Bounds on the charge dispersion of a superconducting island with Josephson energy −25 cos φ − 2.4 cos 3φ + 6 cos 4φ

A superconducting island has H = 4(n − g)² + V in units of its charging energy e²/2C, with V = −25 cos φ − 2.4 cos 3φ + 6 cos 4φ. The phase φ has period 2π, and n = −i d/dφ counts Cooper pairs, with no cut-off. The offset charge is g. Bound the charge dispersion, Δ, which is the ground energy at g = ½ minus that at g = 0.

Bounds, including derived ones, are rounded outwards (lower ones down, upper ones up). The relative width of Δ's interval comes from the printed numbers.

Gauging g away makes ψ periodic at g = 0 and antiperiodic at g = ½. Let E₀ be the lowest periodic level, and E₊ and E₋ the lowest even and odd antiperiodic ones, so that Δ = min(E₊, E₋) − E₀. In z = cos φ, V = 48z⁴ − 9.6z³ − 48z² − 17.8z + 6. Each of these states has the sign of a known function G, so μₜ = ∫zᵗ Gψ dφ are moments of a positive measure (Handy and Bessis). Write (H − E)Gh = GR, with primes for d/dz. Then ∫GRψ = 0 for h = zᵗ is their recursion, and their Hankel minors are nonnegative.
For E₀, with G = 1 and μ₀ = 1:
  R = (4z² − 4)h″ + 4zh′ + (48z⁴ − 9.6z³ − 48z² − 17.8z + 6 − E)h
  48μₜ₊₄ − 9.6μₜ₊₃ − 48μₜ₊₂ − 17.8μₜ₊₁ + [2(2t² + 3) − E]μₜ − 4t(t − 1)μₜ₋₂ = 0
  μ₄ = (−30 + 5E + 89μ₁ + 240μ₂ + 48μ₃)/240
  μ₅ = (−30 + 5E − 161μ₁ + 25Eμ₁ + 685μ₂ + 1248μ₃)/1200
  μ₆ = (220 + 130E + 2064μ₁ + 25Eμ₁ + 3935μ₂ + 125Eμ₂ + 4673μ₃)/6000
  μ₂μ₄ − μ₃² = (−30μ₂ + 5Eμ₂ + 89μ₁μ₂ + 240μ₂² + 48μ₂μ₃ − 240μ₃²)/240 ≥ 0
For E₊, with G = cos(φ/2) and μ₀ = 1:
  R = (4z² − 4)h″ + (8z − 4)h′ + (48z⁴ − 9.6z³ − 48z² − 17.8z + 7 − E)h
  48μₜ₊₄ − 9.6μₜ₊₃ − 48μₜ₊₂ − 17.8μₜ₊₁ + [(4t² + 4t + 7) − E]μₜ − 4tμₜ₋₁ − 4t(t − 1)μₜ₋₂ = 0
  μ₄ = (−35 + 5E + 89μ₁ + 240μ₂ + 48μ₃)/240
  μ₅ = (65 + 5E − 286μ₁ + 25Eμ₁ + 685μ₂ + 1248μ₃)/1200
  μ₆ = (190 + 130E + 2939μ₁ + 25Eμ₁ + 2810μ₂ + 125Eμ₂ + 4673μ₃)/6000
  μ₂μ₄ − μ₃² = (−35μ₂ + 5Eμ₂ + 89μ₁μ₂ + 240μ₂² + 48μ₂μ₃ − 240μ₃²)/240 ≥ 0
For E₋, with G = sin(φ/2) and μ₀ = 1:
  R = (4z² − 4)h″ + (8z + 4)h′ + (48z⁴ − 9.6z³ − 48z² − 17.8z + 7 − E)h
  48μₜ₊₄ − 9.6μₜ₊₃ − 48μₜ₊₂ − 17.8μₜ₊₁ + [(4t² + 4t + 7) − E]μₜ + 4tμₜ₋₁ − 4t(t − 1)μₜ₋₂ = 0
  μ₄ = (−35 + 5E + 89μ₁ + 240μ₂ + 48μ₃)/240
  μ₅ = (−135 + 5E − 286μ₁ + 25Eμ₁ + 685μ₂ + 1248μ₃)/1200
  μ₆ = (−10 + 130E + 939μ₁ + 25Eμ₁ + 2810μ₂ + 125Eμ₂ + 4673μ₃)/6000
  μ₂μ₄ − μ₃² = (−35μ₂ + 5Eμ₂ + 89μ₁μ₂ + 240μ₂² + 48μ₂μ₃ − 240μ₃²)/240 ≥ 0

An h with R > 0 contradicts this, and so excludes E. For G = 1 and E = −16,
  h = z⁴ − z³ − 3z² − 2.3z − 0.2
  h′ = 4z³ − 3z² − 6z − 2.3
  h″ = 12z² − 6z − 6
  R = 48z⁸ − 57.6z⁷ − 182.4z⁶ − 51.4z⁵ + 260.28z⁴ + 107.72z³ − 111.46z² − 32.24z + 19.6
R is positive for −1 < z < 1, with minimum 0.38 at z ≈ 0.463. Here h changes sign at z ≈ −0.0994. Kept only where h < 0, so that hR < 0, the test function is a trial state of energy below E, so E₀ < −16.
For G = cos(φ/2) and E = −19.7,
  h = −z⁴ + 2.4z² + 0.9
  h′ = −4z³ + 4.8z
  h″ = −12z² + 4.8
  R = −48z⁸ + 9.6z⁷ + 163.2z⁶ − 5.24z⁵ − 178.7z⁴ − 35.36z³ + 126.48z² − 35.22z + 4.83
R is positive for −1 < z < 1, with minimum 0.12 at z ≈ 0.905. As h > 0 too, the local energy E + R/h exceeds E, and E₊ > −19.7 (Barta).
The table has the best bounds found as more moments are used, each with an exactly checked h. Diagonalization guides the search for E.

moments up to | E₀ | E₊ | E₋ | Δ | seconds
z⁴ | [−24.7, 33.5] | [−23.7, 34.6] | [−23.8, 34.7] | ≤ 59.3 | 0.09
z⁶ | [−21.4, −15.2] | [−21.6, −15.3] | [−10.5, 5.3] | ≤ 6.1 | 0.1
z⁸ | [−19.8, −16.6] | [−19.3, −17.4] | [−8.2, −1.9] | ≤ 2.4 | 0.1
z¹⁰ | [−18.45, −18.31] | [−18.44, −18.31] | [−6.57, −5.81] | ≤ 0.14 | 0.1
z¹² | [−18.406, −18.343] | [−18.391, −18.356] | [−6.28, −6.184] | ≤ 0.05 | 0.2
z¹⁶ | [−18.37525, −18.37479] | [−18.37503, −18.37479] | [−6.22040, −6.21990] | ≤ 0.00046 | 0.3
z²⁰ | [−18.3750189, −18.3750171] | [−18.37490467, −18.37490382] | [−6.2201860, −6.2201844] | [0.00011243, 0.00011508] | 0.4
z²⁴ | [−18.375018019, −18.375018014] | [−18.374904263, −18.374904261] | [−6.220185133, −6.220185129] | [0.000113751, 0.000113758] | 0.7

The last interval for Δ has a width of 6.2×10⁻⁵ times its midpoint. At g = ½ the ground state is even about φ = 0 in this gauge, and the first excitation energy lies in [12.154719128, 12.154719134].

The same method gives Δ as the capacitance is scaled, with V and the unit of energy kept. The factors 2 and 3 were not tried, as diagonalization gives too small a Δ there.

factor | Δ
0.5 | [0.00804928, 0.00804976]
1 | [0.000113751, 0.000113758]